A waveguide of width 4 with one bulge

x | 0 | 4 | 10 | 13 | 19 | 25 | 29 | 32 | 34
ceiling | 4 | 2 | 3 | 5 | 2 | 2 | 3 | 2 | 4
floor | 0 | 0 | 0 | 0 | 0 | 0 | 0 | 0 | 0

Two hard walls run straight between these heights, and level beyond them. Bound the eigenvalues λₙ of −∇² below the continuum.

Bounds are rounded outwards (lower ones down, upper ones up).

The continuum's edge is π²/16 = 0.6168503. A cross-section of width w costs at least V = π²/w², so the lowest level of −f″ + Vf is a lower bound. Trial states f(x) times the local transverse ground state instead see W = V + (π²(a² + ab + b²)/3 + (a − b)²/4)/w², where a and b are the floor's and ceiling's slopes. So every level of −f″ + Wf is an upper bound (Born–Huang).

x | w | a, b | Ww²
0 to 4 | 4 to 2 | 0, −1/2 | 13π²/12 + 1/16 = 10.75
4 to 10 | 2 to 3 | 0, 1/6 | 109π²/108 + 1/144 = 9.968
10 to 13 | 3 to 5 | 0, 2/3 | 31π²/27 + 1/9 = 11.44
13 to 19 | 5 to 2 | 0, −1/2 | 13π²/12 + 1/16 = 10.75
19 to 25 | 2 | 0, 0 | π² = 9.870
25 to 29 | 2 to 3 | 0, 1/4 | 49π²/48 + 1/64 = 10.09
29 to 32 | 3 to 2 | 0, −1/3 | 28π²/27 + 1/36 = 10.26
32 to 34 | 2 to 4 | 0, 1 | 4π²/3 + 1/4 = 13.41

At the energy edge − κ², the solution that decays on the left starts with f′/f = κ. By Sturm, a level lies lower exactly if f has a node or ends with f′/f < −κ. In unit steps, integrate with each step's least V at κ = 0.12, and with its largest W at κ = 0. The integration carries unrounded values.

to x | w there | least V | f′/f | largest W | f′/f
1 | 7/2 | 0.617 | 0.120 | 0.878 | 0.240
2 | 3 | 0.806 | 0.279 | 1.195 | 0.605
3 | 5/2 | 1.097 | 0.568 | 1.721 | 0.984
4 | 2 | 1.579 | 0.917 | 2.689 | 1.409
5 | 13/6 | 2.102 | 1.195 | 2.492 | 1.372
6 | 7/3 | 1.813 | 1.110 | 2.123 | 1.239
7 | 5/2 | 1.579 | 1.004 | 1.831 | 1.116
8 | 8/3 | 1.388 | 0.905 | 1.595 | 1.006
9 | 17/6 | 1.229 | 0.814 | 1.402 | 0.905
10 | 3 | 1.097 | 0.729 | 1.242 | 0.813
11 | 11/3 | 0.734 | 0.503 | 1.271 | 0.810
12 | 13/3 | 0.526 | 0.280 | 0.851 | 0.586
13 | 5 | 0.395 | 0.043 | 0.609 | 0.365
14 | 9/2 | 0.395 | −0.172 | 0.531 | 0.201
15 | 4 | 0.487 | −0.355 | 0.672 | 0.213
16 | 7/2 | 0.617 | −0.527 | 0.878 | 0.379
17 | 3 | 0.806 | −0.665 | 1.195 | 0.657
18 | 5/2 | 1.097 | −0.558 | 1.721 | 0.993
19 | 2 | 1.579 | 0.331 | 2.689 | 1.410
20 | 2 | 2.467 | 1.261 | 2.467 | 1.364
21 | 2 | 2.467 | 1.359 | 2.467 | 1.361
22 | 2 | 2.467 | 1.365 | 2.467 | 1.360
23 | 2 | 2.467 | 1.366 | 2.467 | 1.360
24 | 2 | 2.467 | 1.366 | 2.467 | 1.360
25 | 2 | 2.467 | 1.366 | 2.467 | 1.360
26 | 9/4 | 1.950 | 1.179 | 2.523 | 1.379
27 | 5/2 | 1.579 | 1.013 | 1.993 | 1.191
28 | 11/4 | 1.305 | 0.868 | 1.615 | 1.023
29 | 3 | 1.097 | 0.740 | 1.334 | 0.877
30 | 8/3 | 1.097 | 0.712 | 1.443 | 0.904
31 | 7/3 | 1.388 | 0.854 | 1.885 | 1.100
32 | 2 | 1.813 | 1.070 | 2.566 | 1.376
33 | 3 | 1.097 | 0.778 | 3.352 | 1.643
34 | 4 | 0.617 | 0.447 | 1.490 | 1.017

The first ends above −0.12 with no node, so no level is below 0.6024. The second fails to show binding. These and finer steps give these levels, where with V only the first is a bound:

step | levels with V | with W
1 | 0.6042 | unbound
1/4 | unbound | unbound
1/32 | unbound | unbound

Neumann cuts at x = 0 and 34 leave level 1 at or above 0.7106, so no level lies below the edge.